Bottom of the lowest band, from local energies, in a one-dimensional lattice without a centre of inversion

A particle in the infinite continuum has H = −∇² + V, where

V = −3 C₁ + 3 C₂ + 2.5 C₃
C₁ = cos x
C₂ = cos 2x
C₃ = sin 2x

Here x is the position times the lattice's wave number b, and energies are in units of ħ²b²/2m. Bound the least energy E₀, which is measured from V's mean.

Bounds are rounded outwards (lower ones down, upper ones up). Percentages come from the printed numbers.

Term by term V ≥ −(3×1 + 3×1 + 2.5×1) = −8.5, and subdividing the cell proves V ≥ v = −5.17. To improve on E₀ ≥ −5.17, write H = (∇ + ∇S)†·(∇ + ∇S) + ε, with S real and periodic. Here ε = V + ∇²S − |∇S|² is the local energy of exp(−S). The first term is nonnegative and annihilates exp(−S), so min ε ≤ E₀ ≤ max ε (Barta).

Build S from C₁, C₂ and C₃. Each symmetrized wave C below has −∇²C = tC, so its coefficient in ∇Cᵢ·∇Cⱼ is that in CᵢCⱼ times (tᵢ + tⱼ − t)/2.

wave | t | size at most
C₁ | 1 | 1
C₂ | 4 | 1
C₃ | 4 | 1
C₄ = sin x | 1 | 1
C₅ = cos 3x | 9 | 1
C₆ = sin 3x | 9 | 1
C₇ = cos 4x | 16 | 1
C₈ = sin 4x | 16 | 1

C₁² = 1/2 + (1/2) C₂, so |∇C₁|² = 1/2 − (1/2) C₂
C₁C₂ = (1/2) C₁ + (1/2) C₅, so ∇C₁·∇C₂ = C₁ − C₅
C₁C₃ = (1/2) C₄ + (1/2) C₆, so ∇C₁·∇C₃ = C₄ − C₆
C₂² = 1/2 + (1/2) C₇, so |∇C₂|² = 2 − 2 C₇
C₂C₃ = (1/2) C₈, so ∇C₂·∇C₃ = −2 C₈
C₃² = 1/2 − (1/2) C₇, so |∇C₃|² = 2 + 2 C₇

For S = s₁C₁ + s₂C₂ + s₃C₃, ε has mean −0.5 s₁² − 2 s₂² − 2 s₃², and its terms include C₁ times −3 − s₁ − 2 s₁s₂, C₂ times 3 − 4 s₂ + 0.5 s₁² and C₃ times 2.5 − 4 s₃.

The coefficients −3, 0.75 and 0.625 would make ∇²S cancel V. Tuned for a term-by-term estimate, S = 0.5 C₂ + 0.5 C₃ gives
ε = −1 − 3 C₁ + C₂ + 0.5 C₃ + C₈.
The waves add up to at most 5.500 in size, so E₀ ≥ −6.50, which is no better than v.

Tuned for the true minimum, S = −0.36 C₁ + 0.36 C₂ + 0.41 C₃ gives
ε = −0.6602 − 2.3808 C₁ + 1.6248 C₂ + 0.86 C₃ + 0.2952 C₄ − 0.2592 C₅ − 0.2952 C₆ − 0.077 C₇ + 0.5904 C₈.
At x = 3π/2, ε ≈ −2.95, and subdivision proves −3.01 ≤ ε ≤ 4.3 everywhere.

Since min ε is concave in S, it can be maximized numerically, and then proved by subdivision. The listed waves join S in order of their terms' sizes in the last ε above. The shortfall is measured from the upper end of −2.6097729 ≤ E₀ ≤ −2.6097728, which Ritz's method and a Schur complement give in 55 fully symmetric functions (the ground state is positive, so it has that symmetry).

waves in S | rounded coefficients of C₁, C₂, C₃ | E₀ ≥ | relative shortfall | time
C₁, C₂ and C₃ | −0.36, 0.36, 0.41 | −3.002 | 15% | 20 ms
+ C₄, C₈ | −0.93, 0.42, 0.28 | −2.728 | 4.5% | 17 ms
+ C₅, C₆, C₇ | −1.2, 0.43, 0.22 | −2.6162 | 0.25% | 38 ms
+ 8 more from the previous row's ε | −1.4, 0.47, 0.17 | −2.61029 | 0.020% | 77 ms
+ 16 more from the previous row's ε | −1.4, 0.50, 0.14 | −2.609786 | 0.00051% | 0.3 s

Add one wave to C₁, C₂ and C₃ and optimize again. C₄ with a rounded coefficient of 0.76 gives E₀ ≥ −2.842 (removing 41% of the shortfall), C₅ with −0.076 gives −2.859 (36%), C₆ with 0.052 gives −2.988 (3.6%), C₇ with −0.014 gives −2.964 (9.7%) and C₈ with 0.032 gives −2.790 (54%).

Second-order perturbation theory gives −3²×(1/2)/1 − 3²×(1/2)/4 − 2.5²×(1/2)/4 ≈ −6.406, which is provably too low, by about 145% of |E₀|.